The kinetic energy of 1,3,5-triazine from density matrices under an energy cap

1,3,5-Triazine, C₃H₃N₃, is the planar ring N–CH–N–CH–N–CH, numbered 1 to 6 in that order. The ring atoms lie on a circle in the yz plane, with z pointing from its centre to N1 and numbers increasing from +z towards +y, and outside bonds are radial. Its bonds, and their symmetric copies, are N1–C2 = 1.33 and C–H = 1.09 Å. Ĥ is the Coulomb Hamiltonian of 6 π electrons (36 more are frozen) in 6 orbitals: π₁² π₂² π₃² of Hartree–Fock (RHF) in cc-pVDZ, and the 3 virtual π combinations closest to the STO-3G space. Its rounded integrals define a finite-basis problem, not the continuum one. Energies are in mEh, with totals counted from E(RHF) = −278.705 Eh. The Fock levels are π₁ −603, π₂ −428, π₃ −428, π₄ 182, π₅ 182 and π₆ 414. Percentages are uncertified weights of vectors in excitations i → a of the RHF determinant (only the largest are listed).

ψ is the lowest of 95 ¹A₁ states (in C₂v), and A is the kinetic energy, ½Σp² over the 6 active electrons (in Eh). Operators are projected on these states. Enclose ⟨A⟩ in ψ by semidefinite programs over the 204 elements of the one- and two-electron density matrices, given the electron number N, the spin S and an upper bound U on the energy. Bounds are rounded outwards. Widths are taken from the printed bounds; other table entries, intermediate steps and diagnostics use unrounded values.

The one-electron matrix of A has the rounded eigenvalues 1.061, 1.27 (×2), 2.353 (×2), 2.802. Filling the unrounded ones from either end with 3 pairs gives A₋ = 7.2 ≤ A ≤ A₊ = 15.02. Shell by shell, RHF gives 2×1.129 (π₁) + 2×1.361 (π₂) + 2×1.361 (π₃) ≈ 7.70. Every state has ⟨O†O⟩ ≥ 0 for O ~ aa (D), a†a† (Q) and a†a (G), and ⟨O†O + OO†⟩ ≥ 0 for aaa (T1) and a†aa (T2). For O ~ a†a that keep its spin and spatial symmetry, the eigenstate ψ also obeys 7 Brillouin equations ⟨[Ĥ, O]⟩ = 0 (B) and, being the lowest, stability, ⟨[O†, [Ĥ, O]]⟩ ≥ 0 (St). So ⟨A⟩ lies between the extremes of A over all density matrices that pass these tests and have ⟨Ĥ⟩ ≤ U; no gap is needed. With U = −74.65, from full CI, verified dual solutions give these intervals, whose widths are in units of 0.144, the distance from RHF's 7.704 to the uncertified true 7.848:
conditions | largest block | seconds | energy ≥ | ⟨A⟩ | width
D and occupations ≤ 2 | 13 | 0.36 | −1135 | [7.20, 13.09] | 41
DQ | 13 | 0.45 | −365 | [7.40, 11.54] | 29
DQG | 20 | 0.79 | −89 | [7.64, 8.16] | 3.6
DQG + B | 20 | 0.79 | −89 | [7.74, 8.09] | 2.4
DQG + T1 + T2 | 112 | 7.5 | −75.10 | [7.804, 7.900] | 0.67
DQG + T1 + T2 + B | 112 | 6.6 | −75.10 | [7.822, 7.883] | 0.42

B removes 33% of the DQG width. It cannot raise the energy bound, since the relaxed set is closed under orbital rotations. T1 and T2 take the distance from that bound to U from 14.35 to 0.45, for which a square-root law predicts a width of 0.52×√(0.45/14.35) ≈ 0.092; it is 0.096. Keeping occupations between 0 and 2, DQG + B gives [7.73, 8.15] without D, [7.73, 8.12] without Q and [7.67, 11.54] without G.

On states of this N and S, with the squares O†O sorted by O's spin, the DQG certificates read, with rounded multipliers, A − 7.64 ⪰ 0.00814(U − Ĥ) + squares, whose mean in ψ includes 43% from triplet G, 19% from singlet G and 17% from singlet D; and 8.16 − A ⪰ 0.0110(U − Ĥ) + squares, whose mean in ψ includes 36% from singlet D, 24% from singlet G and 23% from triplet G. DQG's extreme one-electron density matrices (uncertified) differ most in:
element | of A | at the minimum | in ψ | at the maximum
π₂–π₄ | 0.3 | −0.140 | −0.050 | 0.039
π₃–π₅ | 0.3 | −0.140 | −0.050 | 0.039
π₁–π₆ | 0.339 | −0.088 | −0.010 | 0.032
π₃ | 1.361 | 1.937 | 1.916 | 1.854
The minimum has |⟨[Ĥ, O]⟩| = 130 for the rotation of π₁ into π₆, and a violated doublet T2 condition, led by a†(π₃) a(π₁) a(π₅). The maximum has |⟨[Ĥ, O]⟩| = 120 for the rotation of π₁ into π₆, and a violated doublet T2 condition, led by a†(π₄) a(π₃) a(π₆).

Looser caps give these intervals, beside the extremes over genuine states under the same cap:
cap U | all ¹A₁ states (uncertified) | DQG | DQG + B | DQG + B + St
none | – | [7.20, 15.02] | [7.68, 14.47] | [7.68, 11.48]
0 (RHF) | [7.37, 8.56] | [7.35, 8.67] | [7.68, 8.56] | [7.68, 8.56]
−69.3 (CISD) | [7.69, 8.02] | [7.60, 8.22] | [7.73, 8.14] | [7.73, 8.14]
−74.65 (full CI) | [7.8436, 7.8531] | [7.64, 8.16] | [7.74, 8.09] | [7.74, 8.09]

Under the RHF cap, DQG + B gives a narrower interval than perfect knowledge of which density matrices belong to states would. With no cap, B and St leave 49% of DQG's interval, and B alone 87%. The RHF value, 7.7036, is first excluded by DQG + B, and DQG + T1 + T2 + B proves that correlation in this space raises ⟨A⟩ by 0.118 to 0.180 Eh.